A Delsarte–Yudin test of 10 mutually unbiased bases in dimension 9 as a ground state of 1/(r² + 1) on ℂP⁸

N = 90 pure states of a system with 9 levels act as classical particles. Unit vectors x and y have the distance r = √(1 − |⟨x,y⟩|²). The energy E sums 1/(r² + 1) over all 4005 pairs, and E₀ is its minimum. The candidate is all 10 mutually unbiased bases that are known to exist here.

Bounds are rounded outwards (lower ones down, upper ones up).

A vector is orthogonal to the 8 others of its basis, and has squared overlap 1/9 with the 81 in other bases.

With t = |⟨x,y⟩|², a pair has f(t) = 1/(2 − t). The zonal polynomials of ℂP⁸ are P₁ = (9t − 1)/8, P₂ = (55t² − 20t + 1)/36, P₃ = (286t³ − 198t² + 33t − 1)/120, … Decimals are calculated from unrounded values, and then rounded.
t | partners n | f | P₁ | P₂ | P₃
0 | 8 | 1/2 | −1/8 | 1/36 | −1/120
1/9 | 81 | 9/17 | 0 | −11/729 | 56/10935
So E/N = ½ Σ n f = 797/34. The candidate's structure factors S_k = 1 + Σ n P_k are S₁ = 0, S₂ = 0, S₃ = 182/135, so it's a 2-design. Any configuration's S_k are sums of squares, and for h = Σ c_k P_k,
2E/N = 90c₀ − h(1) + Σ n (f − h) + Σ_(k≥1) c_k S_k.
A bound needs h ≤ f and c₁, c₂, … ≥ 0.

Equality needs h to touch f at each of the candidate's values of t, tangentially except at 0. That takes degree 2, which the design's strength covers. The divided differences of f at 0, 1/9, 1/9 are
order 0: 1/2, 9/17, 9/17
order 1: 9/34, 81/289
order 2: 81/578
Newton's products expand as
t = 1/9 + (8/9) P₁
t(t − 1/9) = 4/405 + (200/891) P₁ + (36/55) P₂
So h = 767/1445 + (848/3179) P₁ + (1458/15895) P₂. The slack f − h = (81/578)t(t − 1/9)²/(2 − t) is nonnegative on [0, 1).

Hence E₀/N ≥ (90c₀ − h(1))/2 = (90 × 767/1445 − 257/289)/2. Both slack sums vanish exactly on the candidate, so it is a ground state, and 23.441176 ≤ E₀/N ≤ 23.441177. Newton's products have no negative coefficient on P₁, P₂, …, so the proof works for every f with nonnegative derivatives: the candidate is universally optimal in Cohn and Kumar's sense.

Lower degrees give 23.4349 (degree 1, contacts at 0.101).